How a potential on C3 polarizes the rest of 2-fluoroaniline

2-Fluoroaniline, C₆H₆FN, is the planar ring C(NH₂)–C(F)–CH–CH–CH–CH, numbered 1 to 6 in that order, with N7 on C1 and F8 on C2. The ring atoms lie on a circle in the yz plane, with z pointing from its centre to C1 and numbers increasing from +z towards +y, and outside bonds are radial (120° angles within substituents). It has C1–C2 = 1.40, C2–C3 = 1.39, C3–C4 = 1.40, C4–C5 = 1.40, C5–C6 = 1.40, C6–C1 = 1.41, C1–N7 = 1.38, C2–F8 = 1.35, N–H = 1.01 and C–H = 1.09 Å. Ĥ is the Coulomb Hamiltonian of 10 π electrons (48 more are frozen) in 8 orbitals: π₁² π₂² π₃² π₄² π₅² of Hartree–Fock (RHF) in cc-pVDZ, and the 3 virtual π combinations closest to the STO-3G space. Its rounded integrals define a finite-basis problem, not the continuum one. Energies are in Eh, with totals counted from E(RHF) = −384.608 Eh. The Fock levels are π₁ −0.688 (84% on F8), π₂ −0.531, π₃ −0.447 (40% on N7), π₄ −0.337 (28% on C6), π₅ −0.287 (27% on C4), π₆ 0.234 (29% on C3), π₇ 0.252 (34% on C1) and π₈ 0.464. Percentages are uncertified weights of orbitals on atoms and, below, of vectors in excitations i → a of the RHF determinant (only the largest are listed).

ψ is the lowest of 1176 ¹A′ states (in Cs), with energy E₀. Let O_b be the number of π electrons on atom b, in Löwdin-orthogonalized projections of the valence STO-3G functions. Adding −εO_a to Ĥ, where a is C3, changes ⟨O_b⟩ by εR_b to first order. Bound R_b, first when b is F8. Bounds are rounded outwards. Widths are taken from the printed bounds; other table entries, intermediate steps and diagnostics use unrounded values.

As an exception, the self-response's ratio to the uncoupled one comes from the printed numbers. Its range is rounded outwards.

R_b = 2⟨f|K⁻¹|g⟩, where K = Ĥ − E₀, and f and g are the parts of O_aψ and O_bψ orthogonal to ψ. An untimed diagonalization, then verified, supplies ψ and the gap in K ⪰ Δ for each symmetry in which f has a part:
symmetry | states | lowest state | Δ | f consists of | ‖f‖ | ‖g‖ | ⟨f, g⟩
¹A′ | 1175 | 49% π₅ → π₆ | 0.236 | 27% π₄ → π₆ and 17% π₃ → π₆ | 0.6057 | 0.2196 | −0.0093

For any x and y, with residuals r = f − Kx and s = g − Ky, J = ⟨f, y⟩ + ⟨x, s⟩ is off by ⟨r|K⁻¹|s⟩. As ‖2K⁻¹ − 1/Δ‖ ≤ 1/Δ, R_b lies in 2J + (⟨r, s⟩ ± ‖r‖‖s‖)/Δ (Barnsley–Robinson). With x = y = 0 this is (−0.009261 ± 0.6057×0.2196)/0.236 ≈ [−0.61, 0.53]. Taking x = f/ω, with f's mean excitation energy ω = 0.513, and y likewise, gives −0.0508 + (8.121×10⁻⁵ ± 0.1380×0.04010)/0.236 ≈ [−0.074, −0.027]. Later rows make J stationary in larger spaces: the span of O_cψ over all atoms c, or excitations of the determinant. Widths are relative to the uncertified R_b = −0.0531.
x and y | dimension | ms | 2J | centre shift | ± | R_b | relative width | R_a
x = y = 0 | 0 | 12 | 0 | −0.039 | 0.564 | [−0.61, 0.53] | 2150% | [0.00, 3.11]
x ∝ f, y ∝ g | 1 | 18 | −0.0508 | 0.0003 | 0.0235 | [−0.074, −0.027] | 89% | [1.43, 1.60]
span of all O_cψ | 7 | 17 | −0.0492 | −0.0041 | 0.0173 | [−0.071, −0.036] | 66% | [1.44, 1.59]
singles | 15 | 28 | −0.046 | −0.02 | 0.202 | [−0.27, 0.14] | 772% | [1.28, 2.35]
up to doubles | 135 | 20 | −0.048 | −0.014 | 0.134 | [−0.20, 0.08] | 527% | [1.35, 2.11]
up to triples | 465 | 24 | −0.0529 | −0.001 | 0.0105 | [−0.065, −0.043] | 41% | [1.492, 1.534]
up to quadruples | 900 | 51 | −0.05299 | −0.00046 | 0.00326 | [−0.0568, −0.0501] | 13% | [1.495, 1.512]
up to quintuples | 1125 | 81 | −0.0530968 | −0.00001 | 0.0000361 | [−0.053143, −0.053070] | 0.14% | [1.497098, 1.497146]

The 7 vectors made from the correlated ψ give an interval 8.0 times narrower than the 135 excitations of the determinant.

For all atoms, beside the uncertified sum over uncoupled RHF orbitals:
b | bonds from C3 | ⟨f, g⟩ | uncoupled | x ∝ f, y ∝ g | span of all O_cψ | up to quintuples | first of all the trial spaces to fix the sign
C3 | 0 | 0.3669 | 1.468 | [1.43, 1.60] | [1.44, 1.59] | [1.497098, 1.497146] | x ∝ f, y ∝ g
C2 | 1 | −0.1703 | −0.590 | [−0.79, −0.57] | [−0.76, −0.60] | [−0.670312, −0.670215] | x ∝ f, y ∝ g
C4 | 1 | −0.1702 | −0.573 | [−0.77, −0.60] | [−0.76, −0.61] | [−0.675995, −0.675927] | x ∝ f, y ∝ g
C1 | 2 | 0.0071 | 0.012 | [−0.01, 0.17] | [0.01, 0.17] | [0.08316, 0.08334] | span of all O_cψ
C5 | 2 | 0.0063 | 0.020 | [0.00, 0.17] | [0.02, 0.16] | [0.085777, 0.085818] | span of all O_cψ
F8 | 2 | −0.0093 | −0.042 | [−0.074, −0.027] | [−0.071, −0.036] | [−0.053143, −0.053070] | x ∝ f, y ∝ g
C6 | 3 | −0.0288 | −0.292 | [−0.36, −0.17] | [−0.36, −0.19] | [−0.26425, −0.26414] | x ∝ f, y ∝ g
N7 | 3 | −0.0016 | −0.003 | [−0.06, 0.05] | [−0.038, 0.033] | [−0.00274, −0.00254] | up to quintuples

Alternation of the sign with the number of bonds provably fails at F8. By the best bounds on R_a, the self-response is 1.01 to 1.02 times the uncoupled one.